LiH³⁺ along a magnetic field of 4.7e7 T

Nuclei of charges 3 and 1 are fixed on the z axis at −0.2 and 0.2, at distances r₁ and r₂ from the electron. In atomic units the nonrelativistic electron has H = ½(p + A)² − 100 − 3/r₁ − 1/r₂, with A = 100(−y, x, 0), so B = 200, and the lowest Landau level is at 0. In the 3D continuum, enclose E, the second level with L_z = 0.

Bounds, including those on constants and percentages, are rounded outwards (lower ones down, upper ones up), as are the least and greatest depths. Gaps and percentages come from the printed numbers.

The Landau level n costs 200n. Let Vₙ(z) be the attraction's element between levels 0 and n. A unit charge at the origin has V₀ = 10·g, with ζ = 10·|z| and g = √π exp(ζ²) erfc ζ. That peaks at √(100π) ≤ 17.8, where (Vₙ/V₀)² = 1/4, 9/64 and 25/256 for n = 1, 2, 3, and falls as 1/|z| − 0.005/|z|³. On n ≥ 1, a computed matrix norm gives 1/r ≤ 1.61n√B, so the attraction uses at most 4·1.61/√200 ≤ 0.46 of those levels' cost. Completing the square on them puts E between the second levels of the 1D wells V₀ (of all the nuclei) and
  W = V₀ + Y/0.54,  Y = Σ Vₙχₙ over all n ≥ 1.
Freezing z gives χₙ = Vₙ/(200n), and Schur's test allows the smoothed χₙ = (200n + ½p_z²)⁻¹Vₙ. The table's Y is summed from unrounded Vₙ.
z | axial attraction | V₀ | V₁ | V₂ | frozen Y | smoothed Y
−0.2 | ∞ | 55.6 | 26.7 | 20 | 6.2 | 3.2
0 | 20.0 | 18.1 | 1.48 | 0.29 | 0.011 | 0.018
0.2 | ∞ | 25.0 | 9.06 | 6.7 | 0.71 | 0.37
0.225 | 47.1 | 20.5 | 5.35 | 3.2 | 0.19 | 0.15
0.25 | 26.7 | 17.4 | 3.33 | 1.7 | 0.065 | 0.069
0.3 | 16.0 | 13.5 | 1.48 | 0.50 | 0.012 | 0.016
0.4 | 10.0 | 9.46 | 0.435 | 0.075 | 9.6e-4 | 0.0014
0.7 | 5.33 | 5.28 | 0.0557 | 0.0022 | 1.6e-5 | 1.7e-5
2.2 | 1.75 | 1.75 | 0.00170 | 5.1e-6 | 1.4e-8 | 1.5e-8

The nodes of u″ = −q²u, q² = 2(depth + ε), count the levels below ε. Take ε = −12.02 with the frozen W's greatest depth in each step, and ε = −6.11 with V₀'s least. Start from u′/u = 2.63 and 3.50, for the depths 8.55 and 0 further left, and carry q and u′/u unrounded.
z | greatest | q | final u′/u | least | q | final u′/u
−0.6 to −0.43 | 13.7 | 1.83 | 1.40 | 8.52 | 2.20 | 1.62
−0.43 to −0.34 | 20 | 3.99 | −0.0924 | 13.6 | 3.87 | 0.189
−0.34 to −0.28 | 28.4 | 5.72 | −2.15 | 19.8 | 5.23 | −1.49
−0.28 to −0.22 | 49.2 | 8.62 | −8.23 | 28 | 6.62 | −4.71
−0.22 to −0.16 | 67.2 | 10.5 | −37.1 | 38.3 | 8.02 | −12.8
−0.16 to 0 | 40 | 7.48 | 4.83 (after a node) | 18.1 | 4.90 | 11.0 (after a node)
0 to 0.15 | 19.4 | 3.84 | 1.28 | 16.8 | 4.62 | 2.40
0.15 to 0.19 | 24.1 | 4.92 | 0.289 | 19.1 | 5.10 | 1.23
0.19 to 0.23 | 26.4 | 5.36 | −0.870 | 19.8 | 5.23 | 0.110
0.23 to 0.27 | 20.2 | 4.04 | −1.59 | 15.5 | 4.33 | −0.646
0.27 to 0.32 | 15.7 | 2.71 | −2.13 | 12.3 | 3.52 | −1.31
0.32 to 0.41 | 12.4 | 0.872 | −2.71 | 9.18 | 2.48 | −2.13
0.41 to 0.6 | 9.21 | 2.37i | −3.32 | 6.14 | 0.245 | −3.61
Beyond 0.6 the depths 6.17 and 0 add a node if u′/u < −3.42 and −3.50. With 1 and 2 nodes, −12.02 ≤ E ≤ −6.11.

With fine steps, and χ₁ to χ_N smoothed and used in the trial f(z)(|0⟩ + Σχₙ|n⟩):
N | lower | upper | gap/binding | seconds
0 | −8.93 | −8.73 | 2.3% | 0.5
1 | −8.90 | −8.78 | 1.4% | 0.4
3 | −8.890 | −8.798 | 1.0% | 0.4
10 | −8.887 | −8.803 | 0.95% | 0.4
40 | −8.886 | −8.805 | 0.92% | 0.4
Relative gaps use the electron's binding energy at the best upper bound, 8.805, or about 240 eV. The adiabatic approximation, which keeps V₀ alone, has its level between −8.736 and −8.734. So the fine steps account for a gap of at most 0.023%, and that approximation misses between 0.78% and 1.8% of the binding.

The adiabatic state has ⟨V₀⟩ ≈ 14.7, ⟨z⟩ ≈ 0.12 and √⟨z²⟩ ≈ 0.416 (uncertified), and rms distance from the axis √(2/200) ≈ 0.100.

At spacing R the nuclei repel with 3/R:
R | E from | to | total from | to
0.1 | −6.61 | −6.56 | 23.39 | 23.44
0.2 | −7.37 | −7.30 | 7.63 | 7.70
0.3 | −8.26 | −8.17 | 1.74 | 1.83
0.4 | −8.89 | −8.80 | −1.39 | −1.30
0.6 | −9.11 | −9.04 | −4.11 | −4.04
0.8 | −8.63 | −8.58 | −4.88 | −4.83
1.6 | −6.76 | −6.72 | −4.89 | −4.84
These points don't bracket a minimum. A lone Li²⁺ with L_z = 0 has its lowest level between −20.93 and −20.57, below every total here.